Free energy of the general five-state clock model on the honeycomb lattice

The infinite honeycomb lattice has sites A and B in each cell (x,y). The bonds are A–B, A–B(−1,0), A–B(0,−1) and their translates, where a bare letter means cell 0. Each site has an arrow at 0 to 4 times 72°. δᵢⱼ is 1 for parallel arrows, aᵢⱼ is 1 for arrows 72° apart, and both are otherwise 0. The Boltzmann weight has a factor (1/5)^δᵢⱼ · 3^aᵢⱼ for each bond. Z sums these weights on a box of N sites with free boundaries. Bound p = lim (ln Z)/N, which is −βf per site.

Bounds are rounded outwards (lower ones down, upper ones up). Gaps and percentages come from the printed numbers.

Give the states 0, 1, 2, 3, 4 independent probabilities (142/295, 1/590, 277/590, 7/295, 7/295) on A; (1/238, 12/17, 1/238, 33/238, 5/34) on B. By Gibbs–Bogoliubov, p is at least any state's entropy plus its mean log weight, here 0.871492 + 0.017957 ln(1/5) + 1.221097 ln 3, so p ≥ 2.1841.

Order the sites by y, then x, then letter, and write the weight as a product of one factor W per site, which depends on that site and on a few earlier ones, its shield. Summing over the last site turns its W into a number R(shield), and so on backwards, so each site multiplies Z by between min R and max R. Moving a positive factor from some sites in one W to their translates in another leaves p unchanged, and can make R more even. Each site is numbered 0, and its shield 1, 2, … is the first k of its list, but always includes those before the semicolon, with which it interacts.
A: B(−1,0), B(0,−1); B(1,−1), B(2,−1), B(3,−1), B(−2,0)
B: A; B(1,−1), B(−1,0), B(2,−1), B(3,−1), B(−2,0)
Shield states are listed up to rotations and reflections of all the spins together.

With nothing moved, only the sites that interact with site 0 matter.
A: W = (1/5)^(δ₀₁ + δ₀₂) · 3^(a₀₁ + a₀₂), so R(00) = 1/25 + 2×9 + 2 = 501/25, R(01) = 2×3/5 + 2×3 + 1 = 41/5, R(02) = 2×1/5 + 9 + 2×3 = 77/5.
B: W = (1/5)^δ₀₁ · 3^a₀₁, and R = 1/5 + 2×3 + 2 = 41/5 always.
Hence 41/5 × 41/5 ≤ e^(2p) ≤ 501/25 × 41/5, and 2.104 ≤ p ≤ 2.551.

At k = 2, move factors from 1,2 of A to 0,2 of B.
A: W = (1/5)^(δ₀₁ + δ₀₂) · 3^(a₀₁ + a₀₂) · (3/4)^δ₁₂ · (9/5)^a₁₂, so R(00) = 3/100 + 2×27/4 + 2×3/4 = 1503/100, R(01) = 2×27/25 + 2×27/5 + 9/5 = 369/25, R(02) = 2×1/5 + 9 + 2×3 = 77/5.
B: W = (1/5)^δ₀₁ · 3^a₀₁ · (4/3)^δ₀₂ · (5/9)^a₀₂, so R(00) = 4/15 + 2×5/3 + 2 = 28/5, R(01) = 1/9 + 4 + 5/9 + 1 + 3 = 26/3, R(02) = 1/5 + 5/3 + 4/3 + 5/9 + 3 = 304/45.
Hence 369/25 × 28/5 ≤ e^(2p) ≤ 77/5 × 26/3, and 2.207 ≤ p ≤ 2.447.

At k = 3, move factors from 1,2 of A to 0,2 of B; 1,2 of B to 0,3 of A; 2,3 of A to 3,0 of B and 1,3 of B to 0,1 of A.
A: W = (1/5)^(δ₀₁ + δ₀₂) · 3^(a₀₁ + a₀₂) · (20/27)^δ₁₂ · (14/17)^δ₀₃ · (17/9)^a₁₂ · (23/21)^a₂₃ · (9/7)^a₀₃ · (32/31)^a₀₁, so R(000) = 19.20, R(001) = 15.64, R(002) = 17.32, R(010) = 19.18, R(011) = 17.44, R(012) = 17.07, R(013) = 18.67, R(014) = 1.457 + 1.170 + 5.667 + 2.429 + 4.817 = 15.54, R(020) = 0.165 + 11.945 + 0.200 + 3.000 + 3.982 ≈ 19.29, R(021) = 15.62, R(022) = 19.26, R(023) = 17.74, R(024) = 16.15.
B: W = (1/5)^δ₀₁ · 3^a₀₁ · (27/20)^δ₀₂ · (17/14)^δ₁₂ · (9/17)^a₀₂ · (21/23)^a₀₃ · (7/9)^a₁₂ · (31/32)^a₁₃, so R(000) = 6.278, R(001) = 6.277, R(002) = 6.340, R(010) = 6.278, R(011) = 6.503, R(012) = 6.414, R(013) = 0.0824 + 3.1500 + 0.3760 + 0.7778 + 2.1304 ≈ 6.517, R(014) = 6.472, R(020) = 0.2000 + 1.4501 + 1.3500 + 0.5294 + 2.7391 ≈ 6.269, R(021) = 6.329, R(022) = 6.484, R(023) = 6.289, R(024) = 6.398.
Hence, rounding outwards, 15.53 × 6.268 ≤ e^(2p) ≤ 19.30 × 6.517, and 2.289 ≤ p ≤ 2.418.

Next, arbitrary moved factors are optimized for each side separately, the lower one by a local search. The upper bound is then the Markov entropy decomposition, which replaces the entropy per site by that of a site given its shield. Gaps are relative to Δ = p − 1.7858, the gain over uniformly random states, which is 0.582 at the midpoint of the best bounds.
k | shield states | p ≥ | p ≤ | gap/Δ | time
1 | 4 | 2.255 | 2.551 | 51% | 0.2 s
2 | 6 | 2.301 | 2.440 | 24% | 0.2 s
3 | 26 | 2.327 | 2.415 | 15% | 0.3 s
4 | 126 | 2.349 | 2.384 | 6.0% | 2 s
5 | 626 | 2.353 | 2.381 | 4.8% | 0.3 s
6 | 3,126 | 2.361 | 2.374 | 2.2% | 10 s

Adding B(2,−1) for A and B(2,−1) for B at k = 4 divides the gap by 2.5, while adding B(3,−1) for A and B(3,−1) for B at k = 5 removes 20% of it. The Bethe approximation, 2.3515, lies 1.6% of Δ below the best lower bound. At k = 4, the upper bound is 2.551 with nothing moved, no better with one-site factors, 2.389 with pairs and 2.384 with triples, as with all factors.

The local distribution that attains the k = 6 upper bound has, uncertified, ⟨δᵢⱼ⟩ = 0.017 and ⟨aᵢⱼ⟩ = 0.777, against 0.012 and 0.814 in the product state. With the weight 3^(aᵢⱼ) changed to w^(aᵢⱼ), the bounds on p are these.
w | product state ≥ | k = 4 ≥ | k = 4 ≤
3/2 | 1.435 | 1.6680 | 1.6703
2 | 1.720 | 1.9310 | 1.9403
5/2 | 1.967 | 2.154 | 2.175
3 | 2.184 | 2.349 | 2.384
4 | 2.549 | 2.682 | 2.740
5 | 2.849 | 2.975 | 3.035
8 | 3.509 | 3.550 | 3.689